Lowest level of a decomino with free, repulsive and attractive walls

· · · A · ·
B C D E F G
· H I J · ·

In the union of these 10 unit squares, a particle has the energy ∫|∇ψ|² + ∮αψ², so that ∂ψ/∂n + αψ = 0 on the boundary. Here α = −1 along the right of A; α = 2 along the top of FG; and α = 0 (free, or Neumann) on every other wall. Bound the lowest eigenvalue λ, in the continuum, and decide its sign. Also bound s = ∫ψ² over the wall with α = −1, for the normalized ground state.

Bounds are rounded outwards (lower ones down, upper ones up). Gaps and the bounds on s come from the printed numbers.

A constant ψ gives λ ≤ (2×2 − 1×1)/10 = 3/10. Along a straight run of squares, the energy per unit probability is at least the lowest level of an interval with the same length and end coefficients.

direction | runs | length | α at the ends | level ≥
along x | A | 1 | −1, 0 | −1.440
along x | BCDEFG | 6 | 0, 0 | 0
along x | HIJ | 3 | 0, 0 | 0
along y | AEJ | 3 | 0, 0 | 0
along y | B | 1 | 0, 0 | 0
along y | CH, DI | 2 | 0, 0 | 0
along y | F, G | 1 | 0, 2 | 1.159

No square's two runs are cheaper than A's, so slicing gives λ ≥ −1.44.

From above, try a piecewise bilinear ψ with these corner values:

 ·  ·  · 10 19  ·  ·
 5  5  5  8  7  1  1
 5  5  5  5  5  3  1
 ·  5  5  5  5  ·  ·

Summed over A to J, ∫|∇ψ|² = (490 + 0 + 0 + 36 + 40 + 112 + 16 + 0 + 0 + 0)/6 = 347/3 and ∫ψ² = (4576 + 900 + 900 + 1206 + 1426 + 628 + 88 + 900 + 900 + 900)/36 = 3106/9. The integral of ψ² is 181 where α = −1 and 20 where α = 2. So λ ≤ −114/1553 ≤ −0.07340.

Hersch's method gives each shared edge its own number p, and adds p∫ψ² over that edge to the energy on one side and −p∫ψ² on the other, which changes nothing in total. Each square then separates into intervals with these Robin coefficients at their ends (α at walls), and λ is at least the lowest square's level. The table gives each interval's two coefficients and its ground state, with rounded constants and coordinates measured within the square, and adds up the exact levels, each rounded down.

square | x ends: ground state | y ends: ground state | level ≥
A | (0, −1): cosh(1.20x) | (1.4, 0): cos(0.967(1−y)) | −1.440 + 0.934 = −0.506
B | (0, −0.4): cosh(0.678x) | (0, 0): 1 | −0.460
C | (0.4, −0.6): cosh(0.686x + 0.67) | (0, 0): 1 | −0.471
D | (0.6, −0.9): cosh(0.963x + 0.73) | (0.6, 0): cos(0.705(1−y)) | −0.928 + 0.497 = −0.431
E | (0.9, 1.2): cos(1.33x − 0.60) | (0.4, −1.4): cosh(1.49y + 0.28) | 1.767 − 2.206 = −0.439
F | (−1.2, 1.1): cosh(1.21(1−x) + 1.5) | (0, 2): cos(1.08y) | −1.465 + 1.159 = −0.306
G | (−1.1, 0): cosh(1.28(1−x)) | (0, 2): cos(1.08y) | −1.647 + 1.159 = −0.488
H | (0, −0.4): cosh(0.678x) | (0, 0): 1 | −0.460
I | (0.4, 0): cos(0.593(1−x)) | (0, −0.6): cosh(0.861y) | 0.351 − 0.742 = −0.391
J | (0, 0): 1 | (0, −0.4): cosh(0.678y) | −0.460

Hence λ ≥ −0.506, set by A. Subdividing tightens this. Each row below uses the optimal p on its grid for the lower bound, and Rayleigh–Ritz with piecewise biquadratic functions for the upper one. The best trial state's kinetic energy is 0.948. Graded parts grow as 1:3:5:… from both ends.

parts per side | numbers p | functions | lower | upper | gap/kinetic energy | time
1 | 11 | 59 | −0.485 | −0.312 | 18% | 10 ms
2 equal | 62 | 197 | −0.434 | −0.342 | 9.7% | 20 ms
4 graded | 284 | 713 | −0.385 | −0.360 | 2.6% | 40 ms
8 graded | 1208 | 2705 | −0.3699 | −0.3633 | 0.70% | 0.1 s
16 graded | 4976 | 10529 | −0.3656 | −0.3638 | 0.19% | 0.6 s

The attraction pulls λ below zero, which the bilinear trial state is the first to prove.

If α = −1 is changed to β, the old ground state shows that the new level is at most −0.3638 + (β + 1)s.

β | lower | upper | hence
−1.5 | −1.3177 | −1.3130 | s ≤ 1.91
−1.1 | −0.5152 | −0.5117 | s ≤ 1.52
−0.9 | −0.2421 | −0.2395 | s ≥ 1.21
−0.5 | 0.01268 | 0.01335 | s ≥ 0.752

The best biquadratic trial state has s = 1.37.